Two qubits with Heisenberg exchange, and two modes with transverse coupling

With Pauli matrices X, Y, Z and untruncated oscillators a and b, in units of a's quantum,
H = 1.5(Z₁ + Z₂) + X₁X₂ + Y₁Y₂ + Z₁Z₂ + a†a + 1.5b†b + 0.5(X₁ + X₂)(a + a†) + 0.6X₂(b + b†).
Bound the ground energy E from below, by sums of squares and by constraints on the ground state's moments.

Bounds are rounded outwards (lower ones down, upper ones up). Gaps and percentages come from the printed numbers, unless stated otherwise.

H is real and commutes with Z₁Z₂(−1)^(a†a + b†b). A Ritz state with up to 8 quanta gives E ≤ −3.09928161, which is S ≈ 0.0993 below the uncoupled level at −3.000. Dropping the squares A†A with A = 0.5(X₁ + X₂) + a and 1.5A†A with A = 0.4X₂ + b leaves −0.74 + 1.5(Z₁ + Z₂) + 0.5X₁X₂ + Y₁Y₂ + Z₁Z₂, so E ≥ −3.2400, a gap of 1.4 S.

Any other squares A†A may be dropped too, if what remains acts on the qubits alone. Letting A combine a, a†, b, b† and qubit operators of the same symmetry gives −3.1093, closing 93% of that gap. Further terms in A, the best pair first, with the runners-up in brackets:
Z₁b and Z₁b†: −3.1018, 98% closed (in their place, the pair with Y₁Y₂a would reach about −3.1023 and that with Z₂b −3.1023).
Y₁Y₂a and Y₁Y₂a†: −3.09956, 99.8% closed (in their place, the pair with X₁X₂a would reach about −3.09959 and that with Z₁Z₂a −3.09978).

Pruned and rounded, such a certificate is H = R + Σ Qᵢⱼvᵢ†vⱼ, with Q positive semidefinite and given by its lower triangle:
v = (X₁, iY₁, X₂, iY₂, X₁Z₂, iY₁Z₂, a, b, b†),
Q = [0.261; −0.006, 0.005; 0.185, 0.051, 0.937; 0.034, −0.024, −0.288, 0.135; 0.046, −0.029, −0.313, 0.164, 0.221; −0.081, 0.056, 0.675, −0.315, −0.384, 0.741; 0.5, 0, 0.5, 0, 0, 0, 1; 0.018, 0.012, 0.46, −0.069, 0.088, 0.161, 0, 1.463; −0.018, 0.012, 0.14, −0.069, −0.088, 0.161, 0, 0, 0.037].
Expanding reproduces H's terms with oscillators, here up to adjoints:
X₁a: 0.5
X₂a: 0.5
X₂b: 0.46 + 0.14 = 0.6
a†a: 1
b†b: 1.463 + 0.037 = 1.5
X₁b: 0.018 − 0.018 = 0
iY₁b: −0.012 + 0.012 = 0
iY₂b: 0.069 − 0.069 = 0
X₁Z₂b: 0.088 − 0.088 = 0
iY₁Z₂b: −0.161 + 0.161 = 0
What remains is R = −2.337 + 0.72(Z₁ + Z₂) + 0.302(X₁X₂ − Y₁Y₂) + 0.78Z₁Z₂, whose lowest eigenvalue gives E ≥ −3.119. This short version closes 86% of the first gap.

Allowing every A that is linear in the oscillators is the same as minimizing ⟨H⟩ over moments of degree 2 with all ⟨A†A⟩ ≥ 0, and gives −3.099346. An eigenstate also has ⟨[H, O]⟩ = 0, which that optimum violates. Of the most violated cases, these four gain most, with shares from unrounded bounds:
[H, X₁X₂a²] = −X₁a − X₂a − 2X₁X₂a² + 3i(X₁Y₂a² + Y₁X₂a²) has the mean −0.0025. Imposed alone, it closes 2.0% of what is left.
[H, X₁Z₂a] = −0.5Z₂ − 0.5iX₁Y₂ + 2i(Y₁a − Y₂a) − X₁Z₂a + 3iY₁Z₂a − i(X₁Y₂a² + X₁Y₂a†a) − 1.2i(X₁Y₂ab + X₁Y₂b†a) has the mean −0.0021. Imposed alone, it closes 1.2% of what is left.
[H, X₁X₂b²] = −1.2X₁b − 3X₁X₂b² + 3i(X₁Y₂b² + Y₁X₂b²) has the mean −0.0025. Imposed alone, it closes 1.1% of what is left.
[H, iY₂a] = −0.5Z₂ − 0.5iX₁Y₂ + 3X₂a − iY₂a − 2(X₁Z₂a − Z₁X₂a) − Z₂a² − Z₂a†a − 1.2(Z₂ab + Z₂b†a) has the mean −0.0018. Imposed alone, it closes under 1% of what is left.
A ground state has ⟨O†[H, O]⟩ ≥ 0 as well, since O cannot lower its energy. The cases that limit the fourth moments are
O = a²: ⟨X₁a†²a + X₂a†²a + 2a†²a²⟩ ≤ 0.
O = ab: ⟨0.6X₂a†b†a + 0.5(X₁a†b†b + X₂a†b†b) + 2.5a†b†ab⟩ ≤ 0.
O = b²: ⟨1.2X₂b†²b + 3b†²b²⟩ ≤ 0.

In the table O runs over the products whose commutator fits the degree, and ⟨Oᵢ†[H, Oⱼ]⟩ is a positive matrix.
constraints | moments | lower bound | gap/S | time
degree 2: squares | 65 | −3.099346 | 6.5e-4 | 20 ms
and [H, O] | 65 | −3.099304 | 2.3e-4 | 20 ms
and O†[H, O] | 65 | −3.099304 | 2.3e-4 | 70 ms
degree 4: squares alone | 291 | −3.099345 | 6.4e-4 | 0.2 s
and O†[H, O] for O = a², ab, b² | 291 | −3.09928211 | 5.0e-6 | 0.2 s
and [H, O] | 291 | −3.09928186 | 2.5e-6 | 0.3 s
and O†[H, O] | 291 | −3.09928163* | 2.0e-7 | 1 s
*Proved, but the solver was too inaccurate to tell whether these constraints give more.
Squares of degree 4 alone gain nothing beyond numerical accuracy, as their quartic terms cannot cancel. The solver's residuals are bounded with the ground state's ‖aᵏψ‖ ≤ 1 and ‖bᵏψ‖ ≤ 0.4ᵏ, which follow from taking those powers for O. Maximizing ⟨H⟩ under the last row's constraints gives E ≤ −3.0992815 with no trial state.

With ⟨H⟩ held below the Ritz bound, the sixth row encloses these moments of the equal mixture of ground states:
moment | first row's optimum (uncertified) | proved
⟨Z₁⟩ | −0.063 | [−0.0630, −0.0629]
⟨Z₂⟩ | 0.002 | [0.0019, 0.0020]
⟨X₁X₂⟩ | −0.981 | [−0.9809, −0.9808]
⟨Y₁Y₂⟩ | −0.946 | [−0.9458, −0.9457]
⟨Z₁Z₂⟩ | −0.929 | [−0.9294, −0.9293]
⟨X₁a⟩ | 0.004 | [0.0039, 0.0040]
⟨X₂a⟩ | −0.008 | [−0.0079, −0.0078]
⟨X₂b⟩ | −0.174 | [−0.1741, −0.1740]
⟨a²⟩ | 0.002 | [0.0019, 0.0020]